Exactly solvable pieces for the mixed-spin (1/2, 2) Heisenberg model on a 3/8-depleted simple cubic lattice, J = (1, 1)

Spins 1/2 (A sites) and 2 (B sites) sit on an infinite simple cubic lattice with 3/8 of its sites removed. Its 3D cell has five sites (A, B1 to B4), and B2(1,0,0) is B2 shifted by (1,0,0) cells. Each cell's eight bonds form two symmetry classes:
class 1, J₁ = 1: B1–B2, B1–B2(1,0,0), B3–B4, B3–B4(−1,0,0) (making chains)
class 2, J₂ = 1: A–B1, A–B2(0,−1,0), A–B3, A–B4(0,0,1) (making four-arm stars)
H = Σ J Sᵢ·Sⱼ counts each bond once, with ħ = 1. Bound the ground-state energy per site, e.

Decimal bounds are rounded outwards (lower ones down, upper ones up). Gaps and percentages come from the printed numbers.

Let cₖ be the mean of ⟨S·S⟩ over class k. The classes have 4/5 and 4/5 bonds per site, so e = (4/5)c₁ + (4/5)c₂. An operator inequality on a small piece, averaged over its symmetry copies, constrains c₁ and c₂ in any state. Minimizing e under such constraints gives a lower bound. A piece's sites are numbered as listed, and a sum of spins shares its letter with its quantum number.

Single bonds allow −6 ≤ c₁ ≤ 4 for spins 2 and 2 and −3/2 ≤ c₂ ≤ 1 for spins 1/2 and 2, so e ≥ −6, with the optimum c = (−6, −3/2).

Stars.
(a) On the three-arm star {B1, A, B2, B2(1,0,0)}, K = S₂+S₃+S₄ and T = S₁+K give S₁·K = (1/2)T(T+1) − (1/2)K(K+1) − 3, with minimum −11 at (K, T) = (9/2, 5/2) (next −9 at (7/2, 3/2), then −15/2 at (9/2, 7/2)). Its bonds 1–3, 1–4 (class 1) and 1–2 (class 2) give 2c₁ + c₂ ≥ −11, which the last optimum's −27/2 violates.
(b) On the four-arm star {A, B1, B3, B2(0,−1,0), B4(0,0,1)}, K = S₂+S₃+S₄+S₅ and T = S₁+K give S₁·K = (1/2)T(T+1) − (1/2)K(K+1) − 3/8, with minimum −9/2 at (K, T) = (8, 15/2) (next −4 at (7, 13/2), then −7/2 at (6, 11/2)). Its four bonds of class 2 give 4c₂ ≥ −9/2, which the last optimum's −6 violates.
By (a) and (b), e = (2/5)(2c₁ + c₂) + (1/10)(4c₂) ≥ −22/5 − 9/20 = −97/20, now at c = (−79/16, −9/8).

Trial states give upper bounds.
Put B1 and B3 down and A, B2 and B4 up, reversing with each step along the second or third axis. Then 4 of 4 and 4 of 4 bonds are antiparallel, so c = (−4, −1) and e ≤ −4.
On each antiparallel bond, with i up and j down, now apply exp(−2iθ SˣᵢSʸⱼ), and write s = sin θ, u = cos θ. These gates commute, and a partner of spin S shortens a site's mean spin by u^(2S). Summing 2S over a site's partners gives m = 16 (A) and 9 (B1, B2, B3, B4). With g = uᵐ⁻¹, a gated bond's ⟨S·S⟩ is multiplied by gᵢgⱼ + s(gᵢ + gⱼ):
  c₁ = −4u¹⁶ − 8su⁸
  c₂ = −u²³ − su⁸ − su¹⁵
At s = 0.11, c ≈ (−4.4670, −1.0745) and e ≤ −4.4332.

Each row keeps the pieces above it, except in the last column. Gaps run from the exact fractions above to the −4.4332 of the gated state, relative to its magnitude.
pieces added | inequalities kept for these pieces (the strongest for each left side) | e ≥ | gap | e ≥ from these and single bonds
single bonds | 4 | −6.0000 | 35% | −6.0000
stars | 4 | −4.8500 | 9.4% | −4.8500
Of the inequalities kept in all rows together, two aren't printed above, as no bound in the table needs them.

So −4.8500 ≤ e ≤ −4.4332. The gated state leaves slack 0.9915 in (a) and 0.2020 in (b). Multiplied by 2/5 and 1/10, that is 95% and 5% of the gap of 0.4168. With e ≤ −4.4332, the inequalities above force −5.459 ≤ c₁ ≤ −4.416; −1.125 ≤ c₂ ≤ −0.083. Separable pairs have c₁ ≥ −4, so there are entangled bonds in class 1.

Varying J₂ alone also uses:
  2c₁ ≥ −10, from equal weights on the two-arm star {B1, B2, B2(1,0,0)}
The bound is then a broken line:
J₂ | optimal c | e ≥
0 to 1/2 | (−5, −1) | −4 − (4/5)J₂
1/2 to 2 | (−79/16, −9/8) | −79/20 − (9/10)J₂